Which solvable potential comes closest to a cored Dehnen halo?

In the continuum in three dimensions, H = −½∇² + V(r) (ħ = 1, unit mass), with V(r) = −0.5(1 + 2r)/(1 + r)². With n radial nodes, bound the levels (n = 0, ℓ = 0), (n = 0, ℓ = 1), (n = 1, ℓ = 0) and (n = 1, ℓ = 1) by pointwise comparison with solvable potentials. Errors, in brackets, are relative to the binding energy.

Bounds are rounded outwards (lower ones down, upper ones up). Errors and the gap come from the printed numbers.

Let U be V plus the centrifugal term. If U − W ≥ c everywhere, min–max puts each level above c plus W's level, and U − W ≤ c puts it below. Each c is proved in interval arithmetic, for rounded parameters. Only some of the forms tried are listed. On each side the last is the best, leaving aside any that barely improves on a simpler one. Errors are measured from the middle of the node count's interval.

For n = 0, ℓ = 0, U = −0.5(1 + 2r)/(1 + r)², and a validated node count gives −0.14165 < E < −0.14164.
- The Coulomb form, W = ½[s(s − 1)/r² − b/r], has the level ½[−b²/(2n + 2s)²]. With s = 1 and b = 0.763: W = −0.3815/r and U − W ≥ −0.0925, tightest at r ≈ 2.6. Adding ½[−(0.763/2)²] ≈ −0.0728 gives E ≥ −0.166 (17%).
- The Pöschl–Teller form, W = ½[α²s(s − 1)/sinh²(αr) − α²b(b + 1) sech²(αr)], has the level ½[−α²(b − s − 2n)²] if b > s + 2n. With α = 0.33, s = 0.89 and b = 1.62: W = −0.005330655/sinh²(0.33r) − 0.23110758 sech²(0.33r) and U − W ≥ −0.1212, tightest at r ≈ 1.1 and 4.4. Adding ½[−(0.33·0.73)²] ≈ −0.02902 gives E ≥ −0.1503 (6.1%).
- From below, the search found no gain from moving s away from 1 in the Coulomb form.
- Pöschl–Teller, with α = 0.18, s = 1 and b = 3.74: W = −0.28718712 sech²(0.18r) and U − W ≤ 0.0003, tightest at r ≈ 3.4 and ∞. Adding ½[−(0.18·2.74)²] ≈ −0.1216 gives E ≤ −0.121 (15%).
- Kratzer, with s = 1.71 and b = 1.71: W = 0.60705/r² − 0.855/r and U − W ≤ 0.0001, tightest at r ≈ 2.4 and ∞. Adding ½[−(1.71/3.42)²] ≈ −0.1250 gives E ≤ −0.124 (12%).
- The trigonometric Rosen–Morse form, W = ½[s(s − 1)α²/sin²(αr) − bα cot(αr)], has the level ½[−b²/(2n + 2s)² + α²(n + s)²] inside a wall at π/α. With α = 0.18, s = 1.32 and b = 0.991: W = 0.00684288/sin²(0.18r) − 0.08919 cot(0.18r) and U − W ≤ −0.09314, tightest at r ≈ 1.3 and 5.1. Adding ½[0.2376² − (0.991/2.64)²] ≈ −0.04223 gives E ≤ −0.1353 (4.5%).
The gap is 11%. This is how far the two best curves lie from U:
r | 0.91 | 2 | 3.6 | 6 | 9
probability inside r | 2% | 16% | 49% | 85% | 98%
Pöschl–Teller, below | 0.0035 | 0.0078 | 0.0018 | 0.0059 | 0.0287
trigonometric Rosen–Morse, above | 0.0111 | 0.0028 | 0.0016 | 0.0006 | 0.0131

For n = 0, ℓ = 1, U = −0.5(1 + 2r)/(1 + r)² + 1/r², and a validated node count gives −0.072200 < E < −0.072199.
- Coulomb, with s = 2 and b = 1.28: W = 1/r² − 0.64/r and U − W ≥ −0.02602, tightest at r ≈ 6.2. Adding ½[−(1.28/4)²] ≈ −0.05120 gives E ≥ −0.0773 (7.1%).
- Pöschl–Teller, with α = 0.15, s = 1.59 and b = 2.83: W = 0.010553625/sinh²(0.15r) − 0.121937625 sech²(0.15r) and U − W ≥ −0.0572, tightest at r ≈ 3.5 and 9.3. Adding ½[−(0.15·1.24)²] ≈ −0.01730 gives E ≥ −0.0745 (3.2%).
- Pöschl–Teller, with α = 0.093, s = 2 and b = 5.79: W = 0.008649/sinh²(0.093r) − 0.17001382545 sech²(0.093r) and U − W ≤ 0.00014, tightest at r ≈ 7.5 and ∞. Adding ½[−(0.093·3.79)²] ≈ −0.06212 gives E ≤ −0.0619 (14%).
- Kratzer, with s = 2.54 and b = 1.91: W = 1.9558/r² − 0.955/r and U − W ≤ 0.00004, tightest at r ≈ 5.4 and ∞. Adding ½[−(1.91/5.08)²] ≈ −0.07068 gives E ≤ −0.0706 (2.2%).
- Trigonometric Rosen–Morse, with α = 0.049, s = 2.36 and b = 1.61: W = 0.0038531248/sin²(0.049r) − 0.039445 cot(0.049r) and U − W ≤ −0.020219, tightest at r ≈ 9.7. Adding ½[0.11564² − (1.61/4.72)²] ≈ −0.051489 gives E ≤ −0.07170 (0.69%).

For n = 1, ℓ = 0, U = −0.5(1 + 2r)/(1 + r)², and a validated node count gives −0.05956 < E < −0.05955.
- Coulomb, with s = 1 and b = 1.28: W = −0.64/r and U − W ≥ −0.02602, tightest at r ≈ 6.2. Adding ½[−(1.28/4)²] ≈ −0.05120 gives E ≥ −0.0773 (30%).
- Pöschl–Teller, with α = 0.18, s = 0.8 and b = 3.43: W = −0.002592/sinh²(0.18r) − 0.24615738 sech²(0.18r) and U − W ≥ −0.06159, tightest at r ≈ 1.2 and 11. Adding ½[−(0.18·0.63)²] ≈ −0.00643 gives E ≥ −0.0681 (14%).
- Pöschl–Teller, with α = 0.063, s = 1 and b = 7.45: W = −0.12492923625 sech²(0.063r) and U − W ≤ 0.00017, tightest at r ≈ 11 and ∞. Adding ½[−(0.063·4.45)²] ≈ −0.03930 gives E ≤ −0.0391 (34%).
- Kratzer, with s = 1.92 and b = 1.88: W = 0.8832/r² − 0.94/r and U − W ≤ 0, tightest at r ≈ 4.5 and ∞. Adding ½[−(1.88/5.84)²] ≈ −0.05182 gives E ≤ −0.0518 (13%).
- Trigonometric Rosen–Morse, with α = 0.065, s = 1.49 and b = 1.35: W = 0.00154233625/sin²(0.065r) − 0.043875 cot(0.065r) and U − W ≤ −0.03269, tightest at r ≈ 13. Adding ½[0.16185² − (1.35/4.98)²] ≈ −0.02365 gives E ≤ −0.0563 (5.5%).

For n = 1, ℓ = 1, U = −0.5(1 + 2r)/(1 + r)² + 1/r², and a validated node count gives −0.037830 < E < −0.037829.
- Coulomb, with s = 2 and b = 1.56: W = 1/r² − 0.78/r and U − W ≥ −0.00898, tightest at r ≈ 12. Adding ½[−(1.56/6)²] ≈ −0.03380 gives E ≥ −0.0428 (13%).
- Pöschl–Teller, with α = 0.097, s = 1.4 and b = 4.47: W = 0.00263452/sinh²(0.097r) − 0.11502925905 sech²(0.097r) and U − W ≥ −0.03532, tightest at r ≈ 3.6 and 18. Adding ½[−(0.097·1.07)²] ≈ −0.00539 gives E ≥ −0.0408 (7.9%).
- Pöschl–Teller, with α = 0.042, s = 2 and b = 9.37: W = 0.001764/sinh²(0.042r) − 0.0857012058 sech²(0.042r) and U − W ≤ 0.00005, tightest at r ≈ 18 and ∞. Adding ½[−(0.042·5.37)²] ≈ −0.02543 gives E ≤ −0.0253 (33%).
- Kratzer, with s = 2.6 and b = 1.95: W = 2.08/r² − 0.975/r and U − W ≤ 0.00008, tightest at r ≈ 7.5 and ∞. Adding ½[−(1.95/7.2)²] ≈ −0.036675 gives E ≤ −0.0365 (3.5%).
- Trigonometric Rosen–Morse, with α = 0.023, s = 2.42 and b = 1.74: W = 0.0009089278/sin²(0.023r) − 0.02001 cot(0.023r) and U − W ≤ −0.008209, tightest at r ≈ 20. Adding ½[0.07866² − (1.74/6.84)²] ≈ −0.029262 gives E ≤ −0.03747 (0.95%).

By these comparisons, the step from (n = 0, ℓ = 1) up to (n = 1, ℓ = 0) is between 0.003 and 0.019, which proves their order.